Diamagnetism and the Landau bound combined

(a) A particle in the plane has H = Π² + V, where Π = p − A and ħ = 2m = 1. The field curl A is B = 3r/2 + 4, and V = r⁴ + 2r². Enclose its lowest energy E₀ over all angular momenta.
(b) As in (a), with B = 3r/2 + 6.
(c) As in (a), with B = 3r/2 + 8.

Bounds are rounded outwards (lower ones down, upper ones up). Gaps and percentages come from the rounded numbers as printed.

(a) As [Π₁, Π₂] = iB, Π² − B is a square. By the diamagnetic inequality also Π² ≥ div W − W² for any radial field W, with div W = W′ + W/r. Mixing them in shares θ and 1 − θ gives H ≥ U = V + θB + (1 − θ)(div W − W²).

θ = 1 has U = r⁴ + 2r² + 3r/2 + 4, and so E₀ ≥ 4.

θ = 0 with W = r²/6 + 5r/3 has
  U = r⁴ + 2r² + (−r⁴/36 − 5r³/9 − 25r²/9 + r/2 + 10/3) = 35r⁴/36 − 5r³/9 − 7r²/9 + r/2 + 10/3
  U − 10/3 = 35r⁴/36 − 5r³/9 − 7r²/9 + r/2 = r(r − 3/4)²(35r/36 + 8/9) + r³/72 + 5r²/576 ≥ 0
so E₀ ≥ 10/3 > 3.333.

θ = 3/4 with W = 7r/2 + 1/6 has
  U = r⁴ + 2r² + (3/4)(3r/2 + 4) + (1/4)(−49r²/4 − 7r/6 + 251/36 + 1/(6r)) = r⁴ − 17r²/16 + 5r/6 + 683/144 + 1/(24r)
  r(U − 361/72) = r⁵ − 17r³/16 + 5r²/6 − 13r/48 + 1/24 = (r − 1/2)²[(25/96)(r − 4/5)² + r³ + 71r²/96] + 5r³/48 ≥ 0
so E₀ ≥ 361/72 > 5.013.

Upper bound. Take A azimuthal, of size r²/2 + 2r. Radial states see the potential 5r⁴/4 + 2r³ + 6r². The state ψ = e^(−a²r²/2) has ⟨rⁿ⁺²⟩/⟨rⁿ⟩ = (n + 2)/(2a²) and ⟨r⟩ = √π/(2a), and kinetic energy a². So ⟨H⟩ = a² + 5/(2a⁴) + 3√π/(2a³) + 6/a², which has a minimum near a = 1.77, and a = 7/4 gives E₀ ≤ 49/16 + 640/2401 + 96√π/343 + 96/49 < 5.785.

So 5.013 ≤ E₀ ≤ 5.785, a gap of 16% of ⟨Π²⟩ (4.94). Numerically (uncertified) E₀ ≈ 5.7755. On the same scale the lower bounds 4.000, 3.333 and 5.013 miss it by 36%, 49% and 15%, and the upper by 0.19%.

(b) θ = 1 has U = r⁴ + 2r² + 3r/2 + 6, and so E₀ ≥ 6.

θ = 0 with W = 2r has
  U = r⁴ + 2r² + (4 − 4r²) = r⁴ − 2r² + 4
  U − 3 = r⁴ − 2r² + 1 = (r² − 1)² ≥ 0
so E₀ ≥ 3.

θ = 9/10 with W = 6r + 1/6 has
  U = r⁴ + 2r² + (9/10)(3r/2 + 6) + (1/10)(−36r² − 2r + 431/36 + 1/(6r)) = r⁴ − 8r²/5 + 23r/20 + 475/72 + 1/(60r)
  r(U − 41/6) = r⁵ − 8r³/5 + 23r²/20 − 17r/72 + 1/60 = (r − 1/6)²[r(r − 1/2)² + (4/3)(r − 53/80)² + 71/4800] + 19r²/540 + 13r/2160 ≥ 0
so E₀ ≥ 41/6 > 6.833.

Upper bound. Take A azimuthal, of size r²/2 + 3r. Radial states see the potential 5r⁴/4 + 3r³ + 11r². The state ψ = e^(−a²r²/2) has ⟨rⁿ⁺²⟩/⟨rⁿ⟩ = (n + 2)/(2a²) and ⟨r⟩ = √π/(2a), and kinetic energy a². So ⟨H⟩ = a² + 5/(2a⁴) + 9√π/(4a³) + 11/a², which has a minimum near a = 1.98, and a = 2 gives E₀ ≤ 4 + 5/32 + 9√π/32 + 11/4 = 221/32 + 9√π/32 < 7.405.

So 6.833 ≤ E₀ ≤ 7.405, a gap of 8.5% of ⟨Π²⟩ (6.76). Numerically (uncertified) E₀ ≈ 7.3989. On the same scale the lower bounds 6.000, 3.000 and 6.833 miss it by 21%, 65% and 8.4%, and the upper by 0.090%.

(c) θ = 1 has U = r⁴ + 2r² + 3r/2 + 8, and so E₀ ≥ 8.

θ = 0 with W = 2r has
  U = r⁴ + 2r² + (4 − 4r²) = r⁴ − 2r² + 4
  U − 3 = r⁴ − 2r² + 1 = (r² − 1)² ≥ 0
so E₀ ≥ 3.

θ = 9/10 with W = 6r + 1/4 has
  U = r⁴ + 2r² + (9/10)(3r/2 + 8) + (1/10)(−36r² − 3r + 191/16 + 1/(4r)) = r⁴ − 8r²/5 + 21r/20 + 1343/160 + 1/(40r)
  r(U − 103/12) = r⁵ − 8r³/5 + 21r²/20 − 91r/480 + 1/40 = (r − 2/3)²[(128/405)(r − 27/64)² + r³ + 412r²/405] + 197r²/4320 + 17r/4320 ≥ 0
so E₀ ≥ 103/12 > 8.5833.

Upper bound. Take A azimuthal, of size r²/2 + 4r. Radial states see the potential 5r⁴/4 + 4r³ + 18r². The state ψ = e^(−a²r²/2) has ⟨rⁿ⁺²⟩/⟨rⁿ⟩ = (n + 2)/(2a²) and ⟨r⟩ = √π/(2a), and kinetic energy a². So ⟨H⟩ = a² + 5/(2a⁴) + 3√π/a³ + 18/a², which has a minimum near a = 2.18, and a = 11/5 gives E₀ ≤ 121/25 + 3125/29282 + 375√π/1331 + 450/121 < 9.1652.

So 8.5833 ≤ E₀ ≤ 9.1652, a gap of 6.7% of ⟨Π²⟩ (8.65). Numerically (uncertified) E₀ ≈ 9.16158. On the same scale the lower bounds 8.0000, 3.0000 and 8.5833 miss it by 13%, 71% and 6.7%, and the upper by 0.042%.